Confinement by zero-point motion across flat valleys

(a) A particle in four dimensions has H = −∇² + V with V = x²u²/2 + 2y²u² + z²u²/2 (ħ²/2m = 1). E₀ is its lowest energy. V vanishes along every axis. Show that the spectrum is discrete all the same, and enclose E₀.
(b) As in (a), with V = 18x²u² + 2y²u² + z²u²/2.

Bounds are rounded outwards (lower ones down, upper ones up), and the constant 1.018 is rounded down. Percentage gaps come from the rounded numbers as printed.

(a) Split each term 2kx²y² of V into equal halves. One borrows a share s of y's kinetic energy, with −s∂²/∂y² + kx²y² ≥ √(sk)|x|, and the other borrows likewise from x. What is left separates, and −μ∂²/∂x² + g|x| ≥ 1.018(μg²)^(1/3) by the first zero of Ai′. That operator has a discrete spectrum, so H has too.

Let x lend 9/25, y lend 16/25, z lend 9/25 and u lend 4/25 to each term that contains it. Then
  x: μ = 1 − (9/25) = 16/25, g = √((4/25)·(1/4)) = 1/5, μg² = 16/625
  y: μ = 1 − (16/25) = 9/25, g = √((4/25)·1) = 2/5, μg² = 36/625
  z: μ = 1 − (9/25) = 16/25, g = √((4/25)·(1/4)) = 1/5, μg² = 16/625
  u: μ = 1 − 3(4/25) = 13/25, g = √((9/25)·(1/4)) + √((16/25)·1) + √((9/25)·(1/4)) = 3/10 + 4/5 + 3/10 = 7/5, μg² = 637/625
so E₀ ≥ 1.018[(16/625)^(1/3) + (36/625)^(1/3) + (16/625)^(1/3) + (637/625)^(1/3)] > 2.01.

Upper bound. Let ψ² be Gaussian with variances (α, β, δ, ε) and mean 0, so that its kinetic energy is 1/(4α) + 1/(4β) + 1/(4δ) + 1/(4ε). Here ⟨V⟩ = αε/2 + 2βε + δε/2. With α = 4/3, β = 2/3, δ = 4/3 and ε = 1/3, E₀ ≤ (3/16 + 3/8 + 3/16 + 3/4) + (2/9 + 4/9 + 2/9) = 43/18 < 2.39.

So 2.01 ≤ E₀ ≤ 2.39, a gap of 16% of the upper bound.

(b) Let x lend 16/25, y lend 9/25, z lend 9/25 and u lend 4/25 to each term that contains it. Then
  x: μ = 1 − (16/25) = 9/25, g = √((4/25)·9) = 6/5, μg² = 324/625
  y: μ = 1 − (9/25) = 16/25, g = √((4/25)·1) = 2/5, μg² = 64/625
  z: μ = 1 − (9/25) = 16/25, g = √((4/25)·(1/4)) = 1/5, μg² = 16/625
  u: μ = 1 − 3(4/25) = 13/25, g = √((16/25)·9) + √((9/25)·1) + √((9/25)·(1/4)) = 12/5 + 3/5 + 3/10 = 33/10, μg² = 14157/2500
so E₀ ≥ 1.018[(324/625)^(1/3) + (64/625)^(1/3) + (16/625)^(1/3) + (14157/2500)^(1/3)] > 3.40.

Upper bound. Here ⟨V⟩ = 18αε + 2βε + δε/2. With α = 1/3, β = 1, δ = 5/3 and ε = 1/6, E₀ ≤ (3/4 + 1/4 + 3/20 + 3/2) + (1 + 1/3 + 5/36) = 371/90 < 4.13.

So 3.40 ≤ E₀ ≤ 4.13, a gap of 18% of the upper bound.